Bose–Hubbard model on the maple-leaf lattice at filling 1

Each site of the infinite maple-leaf lattice (the 3.3.3.3.6 tiling, whose bonds form disjoint hexagons, disjoint triangles and dimers) holds any number of bosons, n = b†b. A site has 2 hexagon bonds, 2 triangle bonds and 1 dimer bond.
H = −Σ_hexagon K_ij − Σ_triangle K_ij − Σ_dimer K_ij + Σ u_i, with K_ij = b_i†b_j + h.c. and u = 2n(n − 1).
Bound e, the lowest energy per site at mean density ⟨n⟩ = 1.

Bounds and percentage ranges are rounded outwards (lower ends down, upper ends up). Gaps and other percentages come from the printed numbers.

Anderson's bound writes H as a sum of overlapping cluster Hamiltonians h, each at least its lowest level. A chemical potential handles the density: replacing u by v = u + 1.3n shifts e by 1.3. Each h conserves N = Σ n, so small N can be diagonalized (levels at or near the minimum are rounded down, to certified floors). For the tail of large N, h is bounded by a sum of one-site floors, since ±K_ij ≤ n_i + n_j.
A hexagon bond has h = −K₁₂ + 0.2(v₁ + v₂). On |1, 1⟩, |2, 0⟩ (symmetrized) it is [0.52, −2; −2, 1.32]. For N = 0…4 the lowest levels are 0, −0.74, −1.1197, −1.118, −0.73. For whole n the floor is 0.4n² − 1.14n ≥ n − 2.82 on each end, so h ≥ N − 5.64, which is at least −0.64 from N = 5 on.
A triangle bond has the same h as a hexagon bond.
A dimer bond has the same h as a hexagon bond.
So e ≥ −1.3 − 1.1197 − 1.1197 + 1/2 × (−1.1197) ≥ −4.100.

For the star of bonds around a site, let h be 0.57u + 0.84n at the centre, plus the mean of 0.17u + 0.52n − K over its 2 hexagon neighbours, plus the mean of 0.17u + 0.51n − K over its 2 triangle neighbours, plus 0.09u + 0.26n − 0.5K for its dimer neighbour. For N = 0…9 the lowest levels are 0, −0.606, −0.997, −1.262, −1.428, −1.5089, −1.5098, −1.434, −1.284, −1.061, and none is below −0.766 from there to N = 12. For whole n the floor is 1.14n² − 2.8n ≥ 0.44n − 2.1 on the centre, 0.17n² − 0.41n ≥ 0.44n − 1.02 on each of 2 tips, 0.17n² − 0.415n ≥ 0.44n − 1.035 on each of 2 tips and 0.18n² − 0.42n ≥ 0.44n − 1 on one tip, so h ≥ 0.44N − 7.21, which is at least −1.49 from N = 13 on. The stars add up to H with u replaced by u + 2.13n, so e ≥ −2.13 − 1.5098 ≥ −3.640.

Trial states bound e from above. The best Gutzwiller product of one-site states that was found has probabilities P(0), P(1), … ≈ 0.278, 0.482, 0.204, 0.033, 0.003, <0.001, … with |⟨b⟩| = 0.97. From its unrounded amplitudes, on-site energy 1.2753 and hopping −4.7162 give e ≤ −3.440. Products of clusters of 2 sites, holding 1/3 of the hexagon bonds and 1/3 of the dimer bonds, give −3.448. Those of 3 sites, holding all the triangle bonds, give −3.458. Those of 4 sites, holding 1/3 of the hexagon bonds, 2/3 of the triangle bonds and 1/2 of the dimer bonds, give −3.464.

In the table, a cluster's bonds first have equal weights within a class, each with its share of its ends. Then each u, n and bond gets its own weight. The chemical potential is optimized for every entry. Sectors up to the listed N are certified one by one, on symmetric states, which hold the lowest level by Perron–Frobenius. A star's rim is the bonds among its tips. Gaps from the reweighted bounds to −3.464 are relative to T = 4.71, the size of the hopping energy in the cluster product.
clusters | sites | N ≤ | states in the largest sector | e ≥ (equal) | e ≥ (reweighted) | gap | seconds
bonds | 2, 2, 2 | 24 | 13 | −4.100 | −4.100 | 14% | 0.2
triangles | 3, 3 | 8 | 45 | −3.861 | −3.858 | 8.4% | 0.2
two triangles on one bond | 4, 4 | 10 | 286 | −3.753 | −3.747 | 6.0% | 0.6
stars | 6 | 15 | 5016 | −3.643 | −3.640 | 3.7% | 0.9
stars with their rims | 6 | 15 | 15504 | −3.655 | −3.650 | 3.9% | 10

Once averaged over the lattice's symmetries, a state has the same ⟨n⟩, ⟨u⟩ and ⟨K⟩ throughout each class, and reweighting exploits that. The optimum of the equally weighted stars has these uncertified averages:
part | averages | its best share of the class's u or K
α: 1 site of degree 5 | ⟨n⟩ = 1.00, ⟨u⟩ = 1.181 | 0.57
β: 2 sites of degree 1 | ⟨n⟩ = 1.00, ⟨u⟩ = 1.090 | 0.17
γ: 2 sites of degree 1 | ⟨n⟩ = 1.00, ⟨u⟩ = 1.090 | 0.17
δ: 1 site of degree 1 | ⟨n⟩ = 1.00, ⟨u⟩ = 1.090 | 0.09
2 hexagon bonds α–β | ⟨K⟩ = 1.91 | 1.00
2 triangle bonds α–γ | ⟨K⟩ = 1.91 | 1.00
1 dimer bond α–δ | ⟨K⟩ = 1.91 | 1.00
After reweighting, ⟨u⟩ = 1.140 on sites, ⟨K⟩ = 1.91 on hexagon bonds, ⟨K⟩ = 1.91 on triangle bonds and ⟨K⟩ = 1.91 on dimer bonds. Leaving the weights of n or of u unoptimized gives −3.640 or −3.643. With all weights free, also making equivalent sites agree on every P(n) up to n = 4 adds nothing visible. At the reweighted optimum (−3.640) the 6-site cluster has N = 6, and P(n) ≈ 0.257, 0.512, 0.206, 0.024, 0.001, <0.001, … on a site of degree 5, against 0.274, 0.488, 0.205, 0.031, 0.002, <0.001, … in the cluster product. Thus −3.640 ≤ e ≤ −3.464, and the Gutzwiller bound is too high by 0.50% to 4.3% of T.

With the hopping scaled by s, using reweighted stars:
s | e ≥ | Gutzwiller e ≤ | its largest |⟨b⟩|
1/4 | −0.339 | −0.216 | 0.78
1/2 | −1.324 | −1.168 | 0.92
3/4 | −2.459 | −2.277 | 0.96
5/4 | −4.844 | −4.630 | 0.98
3/2 | −6.060 | −5.836 | 0.98
2 | −8.514 | −8.273 | 0.99
As e is concave in s, the true hopping energy at s = 1 is at least (−8.514 + 3.464)/1 = −5.05 and at most (−3.464 + 1.324)/0.5 = −4.28.